One qubit and two modes with transverse and tilted coupling

With Pauli matrices X, Y, Z and untruncated oscillators a and b, in units of a's quantum,
H = 0.5Z + a†a + 0.5b†b + X(a + a†) + (0.5X + 0.25Z)(b + b†).
Bound the ground energy E from below, by sums of squares and by constraints on the ground state's moments.

Bounds are rounded outwards (lower ones down, upper ones up). Gaps and percentages come from the printed numbers, unless stated otherwise.

H is real. A Ritz state with up to 16 quanta gives E ≤ −1.6928921, which is S ≈ 1.19 below the uncoupled level at −0.500. Dropping the squares A†A with A = X + a and 0.5A†A with A = X + 0.5Z + b leaves −1.625 + 0.5Z, so E ≥ −2.1250, a gap of 0.36 S.

Any other squares A†A may be dropped too, if what remains acts on the qubit alone. Letting A combine a, a†, b, b† and qubit operators of the same symmetry gives −1.8294, closing 68% of that gap. Further terms in A, the best pair first, with the runners-up in brackets:
Za and Za†: −1.7639, 84% closed (in their place, the pair with iYa would reach about −1.7656 and that with iYb −1.7656).
Xb and Xb†: −1.7170, 94% closed (in their place, the pair with iYa would reach about −1.7217 and that with iYb −1.7307).
Xa and Xa†: −1.7065, 97% closed (in their place, the pair with iYb would reach about −1.7133 and that with Zb −1.7145).

Pruned and rounded, such a certificate is H = R + Σ Qᵢⱼvᵢ†vⱼ, with Q positive semidefinite and given by its lower triangle:
v = (1, X, iY, b, b†, Za, Za†, Xb, Xb†),
Q = [0.286; −0.021, 0.277; −0.107, −0.25, 1.086; −0.035, 0.141, −0.039, 0.112; 0.018, 0.065, −0.039, 0.015, 0.033; 0.057, −0.077, 0.909, 0.03, 0.025, 0.961; −0.057, −0.077, 0.091, −0.025, −0.03, 0, 0.039; 0.296, −0.028, −0.169, −0.021, −0.002, −0.018, −0.048, 0.335; −0.002, 0.045, −0.081, 0.002, 0.021, −0.048, −0.018, −0.015, 0.02].
Expanding reproduces H's terms with oscillators, for example:
Xa: 0.909 + 0.091 = 1
Xb: 0.296 − 0.002 + 0.141 + 0.065 = 0.5
Zb: 0.169 + 0.081 = 0.25
a†a: 0.961 + 0.039 = 1
b†b: 0.112 + 0.033 + 0.335 + 0.02 = 0.5
b: −0.035 + 0.018 − 0.028 + 0.045 = 0
iYa: 0.077 − 0.077 = 0
Za: 0.057 − 0.057 = 0
iYb: 0.039 − 0.039 = 0
b²: 0.015 − 0.015 = 0
What remains is R = −1.741, so E ≥ −1.741. This short version closes 89% of the first gap.

Allowing every A that is linear in the oscillators is the same as minimizing ⟨H⟩ over moments of degree 2 with all ⟨A†A⟩ ≥ 0, and gives −1.7056. An eigenstate also has ⟨[H, O]⟩ = 0, which that optimum violates. Of the most violated cases, these four gain most, with shares from unrounded bounds:
[H, Za] = −iY − Za − 2i(Ya² + Ya†a) − i(Yab + Yb†a) has the mean 0.081. Imposed alone, it closes 7.1% of what is left.
[H, Xa] = −1 − Xa + iYa + 0.5i(Yab + Yb†a) has the mean 0.036. Imposed alone, it closes 5.8% of what is left.
[H, Zb] = −0.25 − 0.5iY − 0.5Zb − 2i(Yab + Ya†b) − i(Yb² + Yb†b) has the mean 0.065. Imposed alone, it closes 5.0% of what is left.
[H, Xb] = −0.5 + 0.25iY − 0.5Xb + iYb + 0.5i(Yb² + Yb†b) has the mean 0.023. Imposed alone, it closes 3.1% of what is left.
A ground state has ⟨O†[H, O]⟩ ≥ 0 as well, since O cannot lower its energy. The cases that limit the fourth moments are
O = a²: ⟨2Xa†²a + 2a†²a²⟩ ≤ 0.
O = ab: ⟨0.5Xa†b†a + 0.25Za†b†a + Xa†b†b + 1.5a†b†ab⟩ ≤ 0.
O = b²: ⟨Xb†²b + 0.5Zb†²b + b†²b²⟩ ≤ 0.

In the table O runs over the products whose commutator fits the degree, and ⟨Oᵢ†[H, Oⱼ]⟩ is a positive matrix.
constraints | moments | lower bound | gap/S | time
degree 2: squares | 32 | −1.7056 | 0.011 | 10 ms
and [H, O] | 32 | −1.6944 | 0.0013 | 10 ms
and O†[H, O] | 32 | −1.6944 | 0.0013 | 20 ms
degree 4: squares alone | 145 | −1.7056 | 0.011 | 70 ms
and O†[H, O] for O = a², ab, b² | 145 | −1.6948 | 0.0016 | 70 ms
and [H, O] | 145 | −1.69305 | 1.3e-4 | 80 ms
and O†[H, O] | 145 | −1.6928957 | 3.0e-6 | 0.1 s
Squares of degree 4 alone gain nothing, as their quartic terms cannot cancel. The solver's residuals are bounded with the ground state's ‖aᵏψ‖ ≤ 1 and ‖bᵏψ‖ ≤ 1.5ᵏ, which follow from taking those powers for O. Maximizing ⟨H⟩ under the last row's constraints gives E ≤ −1.673 with no trial state.

With ⟨H⟩ held below the Ritz bound, the sixth row encloses these moments of the equal mixture of ground states:
moment | first row's optimum (uncertified) | proved
⟨Z⟩ | −0.375 | [−0.370, −0.367]
⟨Xa⟩ | −0.881 | [−0.876, −0.873]
⟨Xb⟩ | −0.990 | [−1.014, −1.008]
⟨Zb⟩ | −0.381 | [−0.409, −0.406]
⟨a²⟩ | 0.881 | [0.873, 0.876]
⟨a†a⟩ | 0.848 | [0.847, 0.852]
⟨b†b⟩ | 1.153 | [1.205, 1.214]